A quantum dot of 14 unit cubes in two layers

Layer 1:
A · · ·
B C · ·
D E F ·
G · · ·

Layer 2:
· · · ·
H I J K
L M N ·
· · · ·

Layers are stacked along z, with x to the right and y up the page. Bound the lowest eigenvalue λ of the continuum −∇² in the union of A to N, with ψ = 0 on its surface. How is the kinetic energy shared between the directions?

Bounds, including the ranges in percent, are rounded outwards (lower ones down, upper ones up). Gaps and those ranges come from the printed bounds.

Enlarging the dot lowers λ, so the enclosing 4×4×2 box gives λ ≥ π²(1/16 + 1/16 + 1/4) ≥ 3.701. The ball of the same volume 14, with a radius just under 1.4952, lies lower too (Faber–Krahn), so λ ≥ π²/1.4952² ≥ 4.414. Along a wall-to-wall chord of length ℓ, the kinetic energy is at least π²/ℓ² per unit probability. Summed over the axis-parallel chords through a point, 1/ℓ² is 1/16 + 1/9 + 1/4 = 61/144 in D; 1/16 + 1/4 + 1/4 = 9/16 in B, H and I; 1/9 + 1/4 + 1/4 = 11/18 in E, L, M and N; 1/4 + 1/4 + 1/4 = 3/4 in C; 1/16 + 1/4 + 1 = 21/16 in J; 1/9 + 1/4 + 1 = 49/36 in F; and no less in A, G and K. So λ ≥ 61π²/144 ≥ 4.180.

A plane section, which costs at least its own lowest level (certified separately), can replace two of the chords. Each cube then pays for its section and for the chord normal to it.

normal | sections and their lower bounds | a cheapest cube | λ ≥
x | ABDGHL 4.48; CEIM 4.93; FJN 9.58; K 19.73 | H: 4.48 + π²/16 | 5.09
y | DEFLMN 3.56; BCHIJK 4.69; A, G 19.73 | D: 3.56 + π²/16 | 4.17
z | HIJKLMN 3.49; ABCDEFG 4.30 | H: 3.49 + π²/4 | 5.95

The inscribed 2×2×2 box BCDEHILM gives λ ≤ 3π²/4 ≤ 7.403. A better trial state mixes the normalized ground states of four boxes, each extended by zero: u₁ on BCDEHILM (2×2×2, level 7.403), u₂ on DEFLMN (3×1×2, level 13.44), u₃ on HIJLMN (3×2×1, level 13.44) and u₄ on ABDG (1×4×1, level 20.36). Where they overlap, (∫uᵢuⱼ, ∫∇uᵢ·∇uⱼ) is (0.486, 2.94) for u₁u₂ and u₁u₃; (0.305, 1.70) for u₁u₄; (0.360, 2.18) for u₂u₃; (0.124, 0.521) for u₂u₄. These are rounded to the safe side, and ψ = 20u₁ + 2u₂ + 2u₃ + u₄ has ∫ψ² ≥ 502.336 and ∫|∇ψ|² ≤ 3647.004, so λ ≤ 7.261.

Hersch's method gives each shared face its own number p, and adds p∫ψ² over that face to the energy on one side and −p∫ψ² on the other, which changes nothing in total. Each cube then separates into intervals with these Robin coefficients at their ends (∞ at walls), and λ is at least the lowest cube's level. The table gives each interval's two coefficients and its ground state, with rounded constants and coordinates measured within the cube, and adds up the exact levels, each rounded down.

cube | x ends: ground state | y | z | level ≥
A | (∞, ∞): sin(πx) | (−3.6, ∞): sinh(3.59(1−y)) | (∞, ∞): sin(πz) | 9.86 − 12.93 + 9.86 = 6.79
B | (∞, −0.2): sin(1.43x) | (0.1, 3.6): sin(1.30(1−y) + 0.35) | (∞, 0.2): sin(1.69z) | 2.05 + 1.69 + 2.85 = 6.59
C | (0.2, ∞): sin(1.69(1−x)) | (−0.3, ∞): sin(1.35(1−y)) | (∞, −0.3): sin(1.35z) | 2.85 + 1.82 + 1.82 = 6.49
D | (∞, 0): sin(πx/2) | (3.6, −0.1): sin(1.17y + 0.31) | (∞, 0.1): sin(1.63z) | 2.46 + 1.37 + 2.66 = 6.49
E | (0, 2): cos(1.08x) | (∞, 0.3): sin(1.74y) | (∞, 0): sin(πz/2) | 1.15 + 3.03 + 2.46 = 6.64
F | (−2, ∞): sinh(1.92(1−x)) | (∞, ∞): sin(πy) | (∞, −0.8): sin(0.759z) | −3.67 + 9.86 + 0.57 = 6.76
G | (∞, ∞): sin(πx) | (∞, −3.6): sinh(3.59y) | (∞, ∞): sin(πz) | 9.86 − 12.93 + 9.86 = 6.79
H | (∞, −0.2): sin(1.43x) | (0, ∞): cos(πy/2) | (−0.2, ∞): sin(1.43(1−z)) | 2.05 + 2.46 + 2.05 = 6.56
I | (0.2, 2): sin(1.20(1−x) + 0.54) | (−0.2, ∞): sin(1.43(1−y)) | (0.3, ∞): sin(1.74(1−z)) | 1.43 + 2.05 + 3.03 = 6.51
J | (−2, 3.6): sinh(1.98(1−x) + 0.62) | (−0.8, ∞): sin(0.759(1−y)) | (∞, ∞): sin(πz) | −3.92 + 0.57 + 9.86 = 6.51
K | (−3.6, ∞): sinh(3.59(1−x)) | (∞, ∞): sin(πy) | (∞, ∞): sin(πz) | −12.93 + 9.86 + 9.86 = 6.79
L | (∞, −0.3): sin(1.35x) | (∞, 0): sin(πy/2) | (−0.1, ∞): sin(1.50(1−z)) | 1.82 + 2.46 + 2.26 = 6.54
M | (0.3, 1.3): cos(1.12x − 0.26) | (∞, 0.2): sin(1.69y) | (0, ∞): cos(πz/2) | 1.25 + 2.85 + 2.46 = 6.56
N | (−1.3, ∞): sinh(0.978(1−x)) | (∞, 0.8): sin(1.96y) | (0.8, ∞): sin(1.96(1−z)) | −0.96 + 3.83 + 3.83 = 6.70

Hence λ ≥ 6.49, set by C and D, which beats the planes' 5.95. Subdividing tightens this. Each row below uses the optimal p on its grid for the lower bound, and Rayleigh–Ritz with piecewise triquadratic functions for the upper one. Graded parts grow as 1:3:5 from both ends.

parts per side | numbers p | functions | lower | upper | gap/upper | time
1 | 20 | 43 | 6.57 | 6.98 | 5.9% | 7 ms
2 equal | 248 | 583 | 6.67 | 6.88 | 3.1% | 30 ms
4 equal | 2336 | 5839 | 6.754 | 6.853 | 1.4% | 0.5 s
4 graded | 2336 | 5839 | 6.780 | 6.847 | 0.98% | 0.4 s
6 graded | 8280 | 21143 | 6.808 | 6.842 | 0.50% | 4.9 s

Let T be the ground state's kinetic energy along one axis. Multiplying that term by t is the same as dividing lengths along the axis by √t, and the new level is at most 6.842 + (t − 1)T.

axis | t | lower | upper | hence
x | 0.64 | 6.110 | 6.161 | T ≤ 2.04
x | 1.44 | 7.532 | 7.618 | T ≥ 1.56
y | 0.64 | 5.893 | 5.952 | T ≤ 2.64
y | 1.44 | 7.810 | 7.888 | T ≥ 2.20
z | 0.64 | 5.827 | 5.895 | T ≤ 2.82
z | 1.44 | 7.913 | 7.977 | T ≥ 2.43

With 6.808 ≤ λ ≤ 6.842, T is 22% to 30% of λ along x (the best trial state has 26.7%), 32% to 39% of λ along y (the best trial state has 35.3%) and 35% to 42% of λ along z (the best trial state has 38.0%).